Gap of a frustration-free condensate with 4 modes

N bosons with annihilators a, b, c, d have the Hamiltonian H/N, where H = B₁†B₁ + 2B₂†B₂ + 2B₃†B₃ + 2B₄†B₄ + B₅†B₅ + B₆†B₆ and
B₁ = a² − ab
B₂ = a² − b²
B₃ = ac − ad
B₄ = ac − bd
B₅ = ad − bc
B₆ = c² − d²
Bound the least nonzero level Δ as N → ∞.

All bounds are rounded outwards (lower ones down, upper ones up). The percentage width comes from the printed bounds.

H is a sum of positive terms hᵢⱼ, one for each pair of particles. On monomials in the creation operators it acts by differentiation, and is an integer matrix. It conserves n(c) + n(d). Two particles: H = [[6,−1,−4], [−2,1,0], [−4,0,4]] on a²,ab,b²; H = [[4,−2,0,−2], [−2,3,−1,0], [0,−1,1,0], [−2,0,0,2]] on ac,ad,bc,bd; H = [[2,−2], [−2,2]] on c²,d²; and H = 0 on any other pair. So a pair term has norm at most 9.275.

Upper bounds. A condensate φ on which every B vanishes has zero energy. Move one boson to an eigenvector of the weighted sum of ∇B∇Bᵀ/|φ|². That state is an eigenstate of H/N up to an error of order 1/√N, so each nonzero eigenvalue x is at least Δ. A search for condensates with low x gave these examples. By amplitudes a:b:c:d,
1:1:0:0 has [[9,−9,0,0], [−9,9,0,0], [0,0,5,−5], [0,0,−5,5]]/2, x²(x − 5)(x − 9) = 0, so Δ ≤ 5.
0:0:1:−1 has [[11,3,0,0], [3,3,0,0], [0,0,4,4], [0,0,4,4]]/2, x(x − 1)(x − 4)(x − 6) = 0, so Δ ≤ 1.
1:1:6:6 has [[117,−117,6,−6], [−117,117,−6,6], [6,−6,149,−149], [−6,6,−149,149]]/74, x²(1369x² − 9842x + 17397) = 0, so Δ ≤ (133 − 2√73)/37 ≤ 3.133.
1:1:1:1 has [[12,−12,1,−1], [−12,12,−1,1], [1,−1,9,−9], [−1,1,−9,9]]/4, x²(4x² − 42x + 107) = 0, so Δ ≤ (21 − √13)/4 ≤ 4.349.
1:1:2:2 has [[21,−21,2,−2], [−21,21,−2,2], [2,−2,21,−21], [−2,2,−21,21]]/10, x²(5x − 19)(5x − 23) = 0, so Δ ≤ 19/5.

Lower bounds. H² sums products of pair terms that coincide (≥ 0), share one particle (T) or are disjoint (R ≥ 0). If T + tR ≥ κH for n particles and some fixed t, averaging over the n-subsets of N particles gives T + tR(n − 3)/(N − 3) ≥ κH(N − 2)/(n − 2). For large N the left side is at most H², so Δ ≥ κ/(n − 2). For n = 3, κ is the least generalized eigenvalue away from the zero mode. On the classes of connected states on which H acts, leaving out repeated spectra:
a³,a²b,ab²,b³: H = [[18,−2,−4,0], [−6,8,−2,−12], [−12,−2,6,0], [0,−4,0,12]], T = [[222,−30,−52,24], [−90,68,2,−120], [−156,2,50,0], [24,−40,0,96]], 5κ³ − 122κ² + 881κ − 1792 = 0, κ = 3.447
a²c,a²d,abc,abd,b²c,b²d: H = [[14,−4,−1,−2,−4,0], [−4,12,−1,−1,0,−4], [−2,−2,6,−2,0,−4], [−4,−2,−2,6,−2,0], [−4,0,0,−1,6,0], [0,−4,−2,0,0,8]], T = [[136,−70,−7,−18,−36,20], [−70,98,0,−5,18,−36], [−14,0,23,−4,0,−24], [−36,−10,−4,27,0,0], [−36,18,0,0,18,0], [20,−36,−12,0,0,40]], 129κ⁵ − 3286κ⁴ + 29747κ³ − 120484κ² + 215199κ − 130410 = 0, κ = 1.224
ac²,acd,ad²,bc²,bcd,bd²: H = [[10,−2,−2,0,−2,0], [−4,7,−4,−2,0,−4], [−2,−2,8,0,−1,0], [0,−1,0,4,0,−2], [−4,0,−2,0,3,0], [0,−2,0,−2,0,6]], T = [[64,−16,−16,0,−12,8], [−32,37,−24,−6,6,−24], [−16,−12,42,4,−3,0], [0,−3,4,10,0,−8], [−24,6,−6,0,9,0], [8,−12,0,−8,0,24]], 20κ⁵ − 384κ⁴ + 2715κ³ − 8633κ² + 11892κ − 5256 = 0, κ = 0.8112
c³,cd²: H = [[6,−2], [−6,2]], T = [[24,−8], [−24,8]], κ = 4
So Δ ≥ 0.811.
For n = 4, t = 1, κ is the least generalized eigenvalue away from the zero mode. On the classes of connected states on which H acts:
a⁴,a³b,a²b²,ab³,b⁴: H = [[36,−3,−4,0,0], [−12,21,−4,−12,0], [−24,−6,14,−3,−24], [0,−12,−2,15,0], [0,0,−4,0,24]], T + R = [[1104,−126,−148,48,96], [−504,474,−48,−300,96], [−888,−72,320,−18,−672], [192,−300,−12,270,0], [96,24,−112,0,480]], 26κ⁴ − 2133κ³ + 61608κ² − 733604κ + 2968656 = 0, κ = 8.621
the 8 states connected to a³c: κ = 6.554
the 9 states connected to a²c²: κ = 3.873
the 8 states connected to ac³: κ = 1.787
c⁴,c²d²,d⁴: H = [[12,−2,0], [−12,4,−12], [0,−2,12]], T + R = [[120,−24,24], [−144,48,−144], [24,−24,120]], (κ − 8)(κ − 12) = 0, κ = 8
c³d,cd³: H = [[6,−6], [−6,6]], T + R = [[48,−48], [−48,48]], κ = 8
So Δ ≥ 0.893.

Lower bounds on Δ as n grows. Knabe's version uses only the n-particle gap ε and the pair term's norm, and the other columns are κ/(n − 2):
n | largest matrix | gap ε of H ≥ | Knabe (ε − 9.275)/(n − 2) | t = 0 | t = 1 | t = 100 | seconds
3 | 6 | 1.936 | none | 0.811 | 0.811 | 0.811 | 0.05
4 | 9 | 2.944 | none | 0.870 | 0.893 | 0.9942 | 0.06
5 | 12 | 3.947 | none | 0.900 | 0.925 | 0.9971 | 0.08
7 | 20 | 5.95 | none | 0.932 | 0.953 | 0.9985 | 0.1
10 | 36 | 8.952 | none | 0.954 | 0.970 | 0.99917 | 0.2
15 | 72 | 13.95 | 0.359 | 0.970 | 0.981 | 0.99952 | 0.3
25 | 182 | 23.95 | 0.638 | 0.982 | 0.989 | 0.99973 | 2

So 0.99973 ≤ Δ ≤ 1, a width of 0.027% of the upper bound. A worst state (uncertified) at n = 25, t = 100 has mean composition <1:4:48:48%, against 0:0:50:50% for the best condensate above.